An infinite buckled honeycomb sheet of BSb, with a cell of 6.7 bohr and model ions

The sheet has two axes of 6.7 bohr at 120°, and each cell holds B at (1/3, 2/3, 0.65) and Sb at (2/3, 1/3, −0.65), given as two fractions of those axes and a height z in bohr. The atoms are clamped model ions, with Z = 3, r_c = 0.9 for B, and Z = 5, r_c = 1.05 for Sb. They repel as point charges, and attract an electron by −Z[erf(2r/r_c + 2) + erf(2r/r_c − 2)]/2r. Electrons, N = 8 per cell, move in all of three-dimensional space with kinetic energy p²/2 and repulsion 1/r (atomic units). Bound the ground-state energy per cell, e, in the limit of large periodic supercells. Then do the same for a second geometry (checkerboard sheet), with N = 8. That sheet has two perpendicular axes of 6 bohr, and each cell holds B at (0, 0, 0) and Sb at (1/2, 1/2, 0), given as two fractions of those axes and a height z in bohr.

Bounds are rounded outwards (lower ones down, upper ones up). Gaps, percentages and bounds on energy differences come from the printed numbers.

From below. Replace the repulsion by erf(r/s)/r with s = 1.7, which is smaller and has a positive Fourier transform. Its energy then lies above its tangent at any reference charge (Onsager). Neutralize each ion by Gaussian clouds ∝ exp(−r²/w²), with the charges B 3 (w = 1.9); Sb 5 (w = 2). The electrons become independent, and a cloud of charge q adds q erf(r/√(w² + s²))/r to its ion's potential, which makes it short-ranged:

r | 0.5 | 1 | 2 | 3 | 5
B | 0.68 | −0.61 | −0.40 | −0.096 | −0.0033
Sb | 1.4 | −0.18 | −0.69 | −0.18 | −0.0071

The constants per cell are −N/(s√π) = −2.655 for the electrons' self-energy, −5.871 for the clouds', and 0.888 from the leftover repulsions Σqq′ erfc(d/√(w² + w′² + s²))/d between sites at distance d. They come from these pairs, at unrounded d:

pair | d | number per cell | energy
B–Sb | 4.081 | 3 | 0.826
B–B | 6.700 | 3 | 0.012
Sb–Sb | 6.700 | 3 | 0.046
B–Sb | 7.845 | 3 | 0.004
others | – | – | 6×10⁻⁵

Neumann walls can only lower the levels, so cut space at a centred slab of thickness 13. Outside it the potential exceeds −0.0015, so nothing there lies below the Fermi level, −0.0574. Each screened ion's potential is negative from the walls on, so adding its mirror images lowers the potential inside and makes it periodic. Those bands are certified with 1312 cosine and plane waves, where a Schur complement for the others costs 0.0011, and on 121 k-points, where concavity in k costs 0.013. With both allowances they sum to at least −2.029, and the occupied ones, with all but the farthest waves' part of that complement, are:

band | near k = 0 | sampled range | electrons | energy
1 | −0.533 | −0.533 to −0.397 | 2 | −0.928
2 | −0.187 | −0.364 to −0.178 | 2 | −0.565
3 | −0.057 | −0.234 to −0.057 | 2 | −0.325
4 | −0.057 | −0.132 to −0.057 | 2 | −0.197
The energies total −2.015. Concavity, the farthest waves and rounding take off another 0.014.

From above. Take Bloch orbitals that vanish on the walls (1227 waves, periodic parts frozen around each of 36 k-points). Confining the electric field to the slab can only raise its energy (Thomson), which bounds the electrostatics by an Ewald sum over mirror images, whose cores only repel. The freezing damps exchange at separation r by no more than a factor 1 − (r/19)², and what lies beyond is negative and dropped.

trial state | kinetic | ions and Hartree ≤ | exchange ≤ | e ≤ | time
unpolarized | 2.991 | −8.546 | −2.065 | −7.62 | 15 s

The lower bound depends on the clouds as follows, each with its own s. The sums list the three constants in the order above, and gaps are relative to the trial state's exchange energy.

clouds | s | constants + bands | e ≥ | gap to −7.62, over 2.065 | time
points (w = 0) | 2.5 | −1.805 − 7.673 + 0.234 − 1.579 | −10.83 | 155% | 6 s
B 3 (w = 1.9); Sb 5 (w = 2) | 1.7 | −2.655 − 5.871 + 0.888 − 2.029 | −9.67 | 99% | 6 s

At fixed clouds, s trades two losses, measured here in the best trial state: the dropped repulsion erfc(r/s)/r, mirror images included, and the energy of the density's fluctuations about its mean.

s | dropped repulsion | fluctuations | constants + bands | e ≥
0.77 | 0.170 | 3.94 | −5.862 − 6.628 + 0.501 − 0.406 | −12.40
1.2 | 0.425 | 2.01 | −3.761 − 6.316 + 0.636 − 0.840 | −10.29
1.7 | 0.879 | 1.10 | −2.655 − 5.871 + 0.888 − 2.029 | −9.67
2.1 | 1.36 | 0.745 | −2.149 − 5.493 + 1.169 − 3.355 | −9.83
2.5 | 1.94 | 0.533 | −1.805 − 5.120 + 1.528 − 4.863 | −10.26

The walls can also be moved in. The spreads are the electrons' uncertified rms z.

slab | potential outside ≥ | e ≥ (Neumann) | spread | e ≤ (Dirichlet) | spread
8 | −0.12 | −9.79 | some at the floor | −7.46 | 1.42
11 | −0.0098 | −9.68 | 1.59 | −7.60 | 1.55
13 | −0.0015 | −9.67 | 1.57 | −7.62 | 1.58

So −9.67 ≤ e ≤ −7.62, a gap of 0.256 per electron. Per cell it is 99% of the trial exchange energy and 27% of the upper bound's size. Narrowing the slab to 8 costs 0.12 below and 0.16 above, and there the proved floor outside, which is not sharp, limits the Fermi level. At s = 1.7 the two losses make up 42.9% and 53.7% of the gap, and the band sum's allowances 0.7%, which leaves 2.7% for the rest.

The second sheet. With s = 1.7 and the clouds B 3 (w = 1.9); Sb 5 (w = 2.1), the pair terms include 0.980 from 4 B–Sb at 4.243, 0.023 from 2 B–B at 6.000, 0.110 from 2 Sb–Sb at 6.000 and 0.003 from 2 Sb–Sb at 8.485. In a slab of 11, the floor outside is −0.0050 and the bands fill to −0.0914:

band | parity | near k = 0 | sampled range | electrons | energy
1 | even in z | −0.610 | −0.610 to −0.364 | 2 | −1.046
2 | even in z | −0.145 | −0.467 to −0.145 | 2 | −0.686
3 | even in z | −0.143 | −0.341 to −0.031 | 1.8 | −0.345
4 | even in z | −0.005 | −0.322 to 0.055 | 0.61 | −0.107
5 | odd in z | −0.218 | −0.218 to −0.032 | 1.59 | −0.250
The energies total −2.434. Concavity, the farthest waves and rounding take off another 0.018.

trial state | kinetic | ions and Hartree ≤ | exchange ≤ | e ≤ | time
unpolarized | 3.077 | −8.569 | −2.064 | −7.55 | 9 s

clouds | s | constants + bands | e ≥ | gap to −7.55, over 2.064 | time
points (w = 0) | 2.5 | −1.805 − 7.673 + 0.240 − 1.719 | −10.96 | 165% | 1 s
B 3 (w = 1.9); Sb 5 (w = 2.1) | 1.7 | −2.655 − 5.719 + 1.117 − 2.452 | −9.71 | 105% | 1 s

s | dropped repulsion | fluctuations | constants + bands | e ≥
0.77 | 0.178 | 3.95 | −5.862 − 6.414 + 0.634 − 0.575 | −12.22
1.2 | 0.454 | 2.02 | −3.761 − 6.129 + 0.803 − 1.116 | −10.21
1.7 | 0.957 | 1.12 | −2.655 − 5.719 + 1.117 − 2.452 | −9.71
2.1 | 1.50 | 0.762 | −2.149 − 5.367 + 1.466 − 3.891 | −9.95
2.5 | 2.15 | 0.550 | −1.805 − 5.017 + 1.908 − 5.549 | −10.47

slab | potential outside ≥ | e ≥ (Neumann) | spread | e ≤ (Dirichlet) | spread
7 | −0.15 | −9.88 | some at the floor | −7.32 | 1.27
9 | −0.030 | −9.74 | 1.44 | −7.51 | 1.39
11 | −0.0050 | −9.71 | 1.40 | −7.55 | 1.45

So −9.71 ≤ e ≤ −7.55, a gap of 0.270 per electron. Per formula unit, the second energy minus the first lies between −2.09 and 2.12, though the upper bounds alone differ by 0.07.